Certified correlations of the spin-½ XXZ chain with a field along x

Each site n ∈ ℤ has a spin Sₙ of length ½ (ħ = 1), and

H = Σₙ [SˣₙSˣₙ₊₁ + SʸₙSʸₙ₊₁ + 0.5 SᶻₙSᶻₙ₊₁ − 0.5 Sˣₙ].

Bound the mean of O = Sˣₙ, averaged over n, in every ground state, and then other correlations.

Bounds are rounded outwards (lower ones down, upper ones up). Widths come from the printed bounds.

The spectrum of O runs from −0.5 to 0.5. A matrix-product state of bond dimension χ = 48 has energy at most U = −0.3899 per site. A ground state of H is a trial state for H + tΣₙO, so if that operator's energy is at least L(t), then t⟨O⟩ ≥ L(t) − U.

For t = 1, that operator is the sum of the translates of

K = 0.5 (Sˣ₁Sˣ₂ + Sʸ₁Sʸ₂) + 0.5 (Sˣ₂Sˣ₃ + Sʸ₂Sʸ₃) + 0.25 Sᶻ₁Sᶻ₂ + 0.25 Sᶻ₂Sᶻ₃ + 0.09 Sˣ₁ + 0.32 Sˣ₂ + 0.09 Sˣ₃.

The lowest of the 8 levels of K is −0.4406. So ⟨O⟩ ≥ (−0.441 + 0.3899)/1 ≥ −0.052.

For t = −0.5, take

K = 0.3 (Sˣ₁Sˣ₂ + Sʸ₁Sʸ₂) + 0.4 (Sˣ₂Sˣ₃ + Sʸ₂Sʸ₃) + 0.3 (Sˣ₃Sˣ₄ + Sʸ₃Sʸ₄) + 0.15 Sᶻ₁Sᶻ₂ + 0.2 Sᶻ₂Sᶻ₃ + 0.15 Sᶻ₃Sᶻ₄ − 0.15 Sˣ₁ − 0.35 Sˣ₂ − 0.35 Sˣ₃ − 0.15 Sˣ₄.

The lowest of the 16 levels of K is −0.4655. So ⟨O⟩ ≤ (−0.466 + 0.3899)/(−0.5) ≤ 0.153.

Averaged over translations, any state's density matrix on S₁…S₆ has equal marginals on its first and last five spins. Minimizing the energy over all such matrices, at round values of t picked with hindsight from the optimization below, gives:

t | L(t) | ⟨O⟩
−1 | −0.552 | ≤ 0.163
−0.5 | −0.455 | ≤ 0.131
−0.2 | −0.4171 | ≤ 0.136
0.5 | −0.395 | ≥ −0.011
1 | −0.403 | ≥ −0.014
2 | −0.552 | ≥ −0.082

With t optimized for each side, and shown rounded, the interval closes as follows. Each row rests on separate certificates, which are not printed. Widths are fractions of the operator's spectral range.

cluster | L(0) | best t (lower, upper) | ⟨O⟩ | width | time
S₁S₂ | −0.62501 | 2.23, −1.232 | −0.106 to 0.191 | 30% | 0.02 s
S₁S₂S₃ | −0.440 | 0.82, −1.23 | −0.048 to 0.191 | 24% | 0.02 s
S₁…S₄ | −0.423 | 1.03, −0.52 | −0.032 to 0.147 | 18% | 0.03 s
S₁…S₅ | −0.411 | 0.716, −0.59 | −0.007 to 0.138 | 15% | 0.05 s
S₁…S₆ | −0.403 | 0.82, −0.339 | −0.007 to 0.122 | 13% | 0.2 s

Without any U, S₁…S₆ allows −0.5 to 0.5; with U = −0.24999 (χ = 1), −0.135 to 0.301; with U = −0.374 (χ = 2), −0.026 to 0.162; with U = −0.3879 (χ = 4), −0.009 to 0.127.

The same method bounds other means. The last two columns, from the density matrix that gives L(0) and from the trial state, are uncertified.

operator | spectral range | proved on S₁…S₆ | width | at L(0) | trial state
SˣₙSˣₙ₊₁ + SʸₙSʸₙ₊₁ | 1 | −0.334 to −0.262 | 7.2% | −0.304 | −0.296
SᶻₙSᶻₙ₊₁ | 0.5 | −0.165 to −0.097 | 14% | −0.132 | −0.124
Sˣₙ | 1 | −0.007 to 0.122 | 13% | 0.066 | 0.064
SˣₙSˣₙ₊₁ | 0.5 | −0.188 to −0.093 | 19% | −0.138 | −0.134
SʸₙSʸₙ₊₁ | 0.5 | −0.202 to −0.128 | 15% | −0.166 | −0.162
SˣₙSˣₙ₊₂ | 0.5 | 0.002 to 0.134 | 26% | 0.051 | 0.055
SᶻₙSᶻₙ₊₂ | 0.5 | −0.016 to 0.095 | 22% | 0.037 | 0.031
SʸₙSʸₙ₊₂ | 0.5 | 0.026 to 0.163 | 27% | 0.096 | 0.092
SˣₙSˣₙ₊₃ | 0.5 | −0.137 to 0.043 | 36% | −0.022 | −0.025

These averages over n have consequences. The spins Sₙ and Sₙ₊₁ are entangled for at least some n, as −0.262 < −0.25, the limit for separable states. The signs of ⟨Sˣₙ⟩, ⟨SᶻₙSᶻₙ₊₂⟩ and ⟨SˣₙSˣₙ₊₃⟩ stay open.